A renormalized lower bound for a spin-½ chain with XXZ, ZXX and X terms

Each site n ∈ ℤ has a spin ½, with Pauli matrices Xₙ, Yₙ, Zₙ, and

H = Σₙ [−XₙXₙ₊₁Zₙ₊₂ − ZₙXₙ₊₁Xₙ₊₂ − 0.5 Xₙ].

Bound the ground-state energy per site, e, by consistent marginals that a matrix-product tensor compresses.

Bounds are rounded outwards (lower ones down, upper ones up). Gaps come from the printed numbers.

Take the matrix-product state with A(↑) = [[5, −1], [1, 1]] and A(↓) = [[3, 2], [−2, 2]]. On the entries 11, 12, 22 of a symmetric M, its transfer map M → ΣAMAᵀ is [[34, 2, 5], [−1, 6, 3], [5, −6, 5]], with leading eigenvalue 34.82. Contracting with the left and right fixed points [[0.854, 0.014], [0.014, 0.146]] and [[0.854, −0.014], [−0.014, 0.146]] (shown rounded) gives ⟨XₙXₙ₊₁Zₙ₊₂⟩ = 0.44954, ⟨ZₙXₙ₊₁Xₙ₊₂⟩ = 0.44954 and ⟨Xₙ⟩ = 0.78910, so e ≤ −1.2936. Bond dimension χ = 48 gives e ≤ −1.35150. The best product state found has −1.18625, which puts the correlation energy at about 0.16525. Gaps to −1.35150, in brackets below, are fractions of that.

Minimizing the energy over density matrices of a window whose left and right marginals agree gives e ≥ −2.062 on 3 sites (430%), −1.585 on 4 (141%), −1.393 on 5 (25%), −1.377 on 6 (15%) and −1.373 on 7 (13%), the last in 2 s.

Beyond six sites, keep only ω = (1⊗W⊗1)ρ(1⊗W⊗1)ᵀ, of side 4χ², where W sends the inner spins to the product of their matrices: ↑↑ → [[24, −6], [6, 0]], ↑↓ → [[17, 8], [1, 4]], ↓↑ → [[17, −1], [−8, 4]], ↓↓ → [[5, 10], [−10, 0]], and so on. If R and L multiply in one more spin's matrix on the right and on the left, the next length's ω′ ⪰ 0 has tr_right ω′ = (1⊗R)ω(1⊗R)ᵀ and tr_left ω′ = (L⊗1)ω(L⊗1)ᵀ. The true state meets all these conditions whatever the tensor, so each entry below is a lower bound on e. A column ends when it stalls, closes the gap or grows costly.

sites | side of ρ | the tensor above | a χ = 3 tensor with energy −1.3479 | a χ = 4 tensor with energy −1.3492
8 | 256 | −1.369 (11%), 0.2 s | −1.3570 (3.3%), 0.7 s | −1.3567 (3.1%), 4 s
12 | 4096 | −1.366 (8.8%), 0.3 s | −1.3539 (1.5%), 2 s | −1.3529 (0.85%), 12 s
16 | 65536 | −1.366 (8.8%), 0.4 s | −1.3536 (1.3%), 3 s | −1.3526 (0.67%), 27 s
24 | 2²⁴ | not run | −1.3535 (1.2%), 4 s | −1.35247 (0.59%), 62 s

Compression leaves a gap of 0.00097 at best in this table, 22 times smaller than the 0.02150 of seven full sites. A random χ = 2 tensor gives −1.375 (14%) on 12 sites. Altogether −1.35247 ≤ e ≤ −1.35150. The lower bound comes from the table's entry for 24 sites and χ = 4, and the upper from the state with χ = 48, by separate certificates that are not printed.

uncertified mean | optimum on 24 sites, χ = 4 | a trial state of large χ
XₙXₙ₊₁Zₙ₊₂ | 0.4866 | 0.4851
ZₙXₙ₊₁Xₙ₊₂ | 0.4866 | 0.4851
Xₙ | 0.7587 | 0.7626